The monomer–dimer gas on the face-centred cubic lattice

The infinite face-centred cubic lattice has a site at each integer (r₁,r₂,r₃). Bonds join sites that differ by (1,0,0), (0,1,0), (0,0,1), (1,−1,0), (1,0,−1) or (0,1,−1). Dimers cover bonds, no two sharing a site, with activity z = 1. Bound the pressure p = lim (ln Z)/N per site.

Bounds are rounded outwards (lower ones down, upper ones up), and the gaps between them come from the printed numbers.

By Heilmann–Lieb the matching polynomial's roots are real, with squares x ≤ 4(12 − 1) = 44. So p is the mean of g(x) = ½ ln(1 + x), whose derivatives alternate in sign. By Godsil, ⟨xᵏ⟩ counts closed walks of length 2k on the tree of self-avoiding paths.

From any site, the paths of 1, 2, … steps number 12, 132, 1404, 14700, and the closed walks of 2, 4, … steps 12, 12² + 12×11 = 276, 12³ + 2×12×132 + 12×11² + 1404 = 7752, then 240252 and 7895352.
With eight rings of 3 bonds per cell, the mean first departs from that on the tree of all non-reversing paths at k = 3: 7800 − 6×8 = 7752.

For k = 0, 1, …, the moments mₖ = ⟨xᵏ⟩ begin 1, 12, 276, 7752, 240252, 7895352, 269739168, 9473392080. The means of (44 − x)xᵏ begin 32, 252, 4392, 100836, 2675736, 77656320.

A Gauss, Radau or Lobatto rule replaces the spectrum by a few weighted nodes with the same moments up to order K, fixing none, one or both ends of x's range as nodes. The others are the roots of a polynomial that is orthogonal under the weight which vanishes at those ends. The rule integrates a Hermite interpolant of g, whose remainder has one sign, so rules with a node at 0 give lower bounds and the others upper bounds.
K = 1: Lobatto gives (8/11) g(0) + (3/11) g(44), so p ≥ 0.519.
   Gauss gives g(12), so p ≤ 1.283.
K = 2: Radau gives (11/23) g(0) + (12/23) g(23), so p ≥ 0.829.
   Radau gives (256/289) g(63/8) + (33/289) g(44) ≈ 0.9670 + 0.2173, so p ≤ 1.185.
K = 3: Lobatto gives (535/1342) g(0) + 0.54416 g(122/7) + (39/682) g(44) ≈ 0 + 0.7928 + 0.1088, so p ≥ 0.901.
   Gauss, from the roots of 11x² − 370x + 1404, gives 0.6934 g(4.360) + 0.3066 g(29.28) ≈ 0.582 + 0.523, so p ≤ 1.105.
K = 4: Radau, from the roots of 39x² − 1721x + 14389, gives 0.3128 g(0) + 0.48923 g(11.207) + 0.19796 g(32.921) ≈ 0 + 0.6120 + 0.3488, so p ≥ 0.960.
   Radau, from the roots of 535x² − 14722x + 42507, gives 0.61347 g(3.278) + 0.35516 g(24.24) + 0.031366 g(44) ≈ 0.446 + 0.573 + 0.060, so p ≤ 1.079.
K = 5: Lobatto, from the roots of 4723x² − 178560x + 1222171, gives 0.2763 g(0) + 0.46035 g(8.9754) + 0.2453 g(28.83) + 0.01808 g(44) ≈ 0 + 0.5294 + 0.4165 + 0.0344, so p ≥ 0.980.
   Gauss, from the roots of 4501x³ − 245540x² + 3238821x − 5988564, gives 0.5104 g(2.202) + 0.3526 g(17.18) + 0.1370 g(35.17) ≈ 0.2970 + 0.5113 + 0.2458, so p ≤ 1.055.

Gaps are relative to the last row's midpoint, p ≈ 1.02.
K | p ≥ | p ≤ | gap/p
6 | 0.998 | 1.045 | 4.6%
7 | 1.005 | 1.036 | 3.0%
These rules and 7 exact moments took 0.9 s. The Mayer series begins 6 − 69 + 1292 − 60063/2 ≈ −28803, with growing terms. Over a range of z, K = 7 gives:
z | p ≥ | p ≤
1/4 | 0.5560 | 0.5584
1/2 | 0.767 | 0.779
1 | 1.005 | 1.036
2 | 1.258 | 1.324
4 | 1.521 | 1.637
10 | 1.876 | 2.072

The covered share of the sites is ρ = ⟨zx/(1 + zx)⟩. Its derivatives in x alternate too, and the rules without the top node are Padé approximants. These are the first few.
ρ ≤ 12z/(1 + 12z) ≤ 0.9231
ρ ≥ 12z/(1 + 23z) = 0.5000
ρ ≤ (132z + 1404z²)/(11 + 370z + 1404z²) ≤ 0.8606
ρ ≥ (468z + 9888z²)/(39 + 1721z + 14389z²) ≥ 0.6412
ρ ≤ (54012z + 1704204z² + 5988564z³)/(4501 + 245540z + 3238821z² + 5988564z³) ≤ 0.8174
K = 7 gives 0.711 ≤ ρ ≤ 0.791. The Bethe approximation, which ignores rings, gives p ≈ 1.0234, and that is not excluded by the bounds. As z → ∞, the upper rule for ½⟨ln x⟩ puts the entropy of close-packed dimers at most 0.9033 per site, where the Brègman–Kahn–Lovász bound ln(12!)/24 is 0.8329.